Weighted Anderson clusters for a spin-½ Heisenberg strip with three sites and two triangles per cell

Each cell n ∈ ℤ has spins aₙ, bₙ and cₙ of length ½ (ħ = 1), and

H = Σₙ [aₙ·bₙ + aₙ·cₙ + aₙ·aₙ₊₁ + bₙ·cₙ + cₙ·aₙ₊₁].

Bound the ground-state energy per cell, e, by sharing each coupling among its copies in a finite cluster, equally and then optimally.

Gaps come from the printed, rounded bounds.

If the translates of K add up to H, then e is at least K's lowest level. All bounds are verified and rounded outwards. On the consecutive sites a₁, b₁, c₁, a₂ (written a₁…a₂), equal shares give

K = a₁·b₁ + a₁·c₁ + a₁·a₂ + b₁·c₁ + c₁·a₂.

For total spin 0, with a₁ + b₁ of length 0 or 1, the matrix is [[−3/2, √3/4], [√3/4, −1]]. The sectors of K begin at −1.75 for total spin 0 (2 multiplets), −0.75 for 1 (3) and 1.25 for 2 (1). So e ≥ −1.75.

On a₁…a₃, equal shares give

K = (1/2) (a₁·b₁ + a₂·b₂ + a₁·c₁ + a₂·c₂ + a₁·a₂ + a₂·a₃ + b₁·c₁ + b₂·c₂ + c₁·a₂ + c₂·a₃).

The sectors of K begin at −1.476 for total spin ½ (14 multiplets), −0.959 for 3/2 (14), −0.283 for 5/2 (6) and 1.25 for 7/2 (1). The lowest is a root of 64λ³ + 176λ² + 140λ + 29. So e ≥ −1.476.

The lowest multiplet has ⟨a₁·b₁⟩ = −0.49 and ⟨a₂·b₂⟩ = −0.28; ⟨a₁·c₁⟩ = 0.25 and ⟨a₂·c₂⟩ = 0.14; ⟨a₁·a₂⟩ = −0.40 and ⟨a₂·a₃⟩ = −0.28; ⟨b₁·c₁⟩ = −0.493 and ⟨b₂·c₂⟩ = −0.500; ⟨c₁·a₂⟩ = −0.40 and ⟨c₂·a₃⟩ = −0.50. To first order, moving part of a positive coupling to a copy with a higher mean raises the level. Optimizing and rounding gives

K = 0.25 a₁·b₁ + 0.75 a₂·b₂ + 0.5 a₁·c₁ + 0.5 a₂·c₂ + 0.5 a₁·a₂ + 0.5 a₂·a₃ + 0.5 b₁·c₁ + 0.5 b₂·c₂ + 0.75 c₁·a₂ + 0.25 c₂·a₃.

The sectors of K begin at −1.440 for total spin ½, −1.128 for 3/2, −0.600 for 5/2 and 1.25 for 7/2. So e ≥ −1.440. This cluster's −1.436 in the table below uses the shares before rounding.

Matrix-product states of bond dimension χ give e ≤ −1.254 (χ = 2), −1.356 (χ = 4), −1.372 (χ = 8), −1.374 (χ = 16) and −1.375 (χ = 32 to 48). For 13 of the 28 clusters tried, picked by their results, the table has the lower bound with equal shares, that level's total spin, and the bound with optimized shares. A gap is the distance to −1.375 as a fraction of |e| ≈ 1.375.

cluster | spins | states | equal shares | total spin | gap | optimized | gap | time
a₁…a₂ | 4 | 16 | −1.75 | 0 | 27% | −1.75 | 27% | 0.01 s
c₁…a₃ | 5 | 32 | −1.617 | ½ | 18% | −1.617 | 18% | 0.01 s
b₁…a₃ | 6 | 64 | −1.662 | 0 | 21% | −1.617 | 18% | 0.02 s
a₁…a₃ | 7 | 128 | −1.476 | ½ | 7.3% | −1.436 | 4.4% | 0.05 s
c₁…a₄ | 8 | 256 | −1.530 | 0 | 11% | −1.436 | 4.4% | 0.07 s
b₁…a₄ | 9 | 512 | −1.472 | ½ | 7.1% | −1.420 | 3.3% | 0.07 s
a₁…a₄ | 10 | 1024 | −1.493 | 0 | 8.6% | −1.419 | 3.2% | 0.2 s
b₁…b₄ | 10 | 1024 | −1.531 | 0 | 11% | −1.420 | 3.3% | 0.2 s
c₁…c₄ | 10 | 1024 | −1.538 | 0 | 12% | −1.432 | 4.1% | 0.2 s
c₁…a₅ | 11 | 2048 | −1.460 | ½ | 6.2% | −1.414 | 2.8% | 0.3 s
b₁…a₅ | 12 | 4096 | −1.466 | 0 | 6.6% | −1.414 | 2.8% | 0.6 s
a₁…a₅ | 13 | 8192 | −1.437 | ½ | 4.5% | −1.397 | 1.6% | 0.8 s
c₁…a₆ | 14 | 16384 | −1.459 | 0 | 6.1% | −1.397 | 1.6% | 3 s

So −1.397 ≤ e ≤ −1.375. The lower bound comes from the row a₁…a₅, by a separate certificate that is not printed. Optimized, a₁…a₃ already beats the −1.437 of 13 spins with equal shares. The cluster c₁…c₄, which cuts a₁·c₁, a₁·a₂, b₁·c₁ on the left and a₄·a₅, c₄·a₅ on the right, leaves an optimized gap of 0.057, which is 1.3 times the 0.044 of a₁…a₄, which cuts a₀·a₁, c₀·a₁ on the left and a₄·b₄, a₄·c₄, a₄·a₅ on the right.

On a₁…a₅, the rounded shares below, listed from left to right, prove e ≥ −1.398. This cluster's −1.397 in the table above uses the shares before rounding. At the optimum, some state of the lowest level gives all copies of a term one mean. The means are uncertified.

term | copies' means at equal shares | new shares | common mean at the optimum | trial state
aₙ·bₙ | −0.50, −0.20, −0.28, −0.35 | 0.05, 0.3, 0.41, 0.24 | −0.274 | −0.274
aₙ·cₙ | 0.25, 0.11, 0.17, 0.17 | 0.12, 0.31, 0.38, 0.19 | 0.162 | 0.157
aₙ·aₙ₊₁ | −0.43, −0.23, −0.30, −0.35 | 0.14, 0.34, 0.36, 0.16 | −0.326 | −0.304
bₙ·cₙ | −0.50, −0.58, −0.60, −0.50 | 0.13, 0.42, 0.36, 0.09 | −0.595 | −0.585
cₙ·aₙ₊₁ | −0.43, −0.38, −0.33, −0.50 | 0.24, 0.44, 0.3, 0.02 | −0.364 | −0.369

Periodic rings have the uncertified energies per cell −1.2804 for 3 cells (above [−1.397, −1.375]), −1.4114 for 4 (below) and −1.3392 for 5 (above).

With coupling J on cₙ·aₙ₊₁, the cluster a₁…a₃ has these rounded best shares. The upper bounds use χ ≤ 16.

J | equal-share bound | shares of aₙ·bₙ | aₙ·cₙ | aₙ·aₙ₊₁ | bₙ·cₙ | cₙ·aₙ₊₁ | e ≥ | e ≤
0.25 | −1.263 | 0.4, 0.6 | 0.45, 0.55 | 0.5, 0.5 | 0.5, 0.5 | 0.2, 0.05 | −1.261 | −1.202
0.5 | −1.304 | 0.35, 0.65 | 0.45, 0.55 | 0.5, 0.5 | 0.5, 0.5 | 0.4, 0.1 | −1.295 | −1.235
1.5 | −1.739 | 0.2, 0.8 | 0.5, 0.5 | 0.5, 0.5 | 0.6, 0.4 | 1.2, 0.3 | −1.659 | −1.593
2 | −2.050 | 0.25, 0.75 | 0.5, 0.5 | 0.5, 0.5 | 0.75, 0.25 | 1.75, 0.25 | −1.934 | −1.864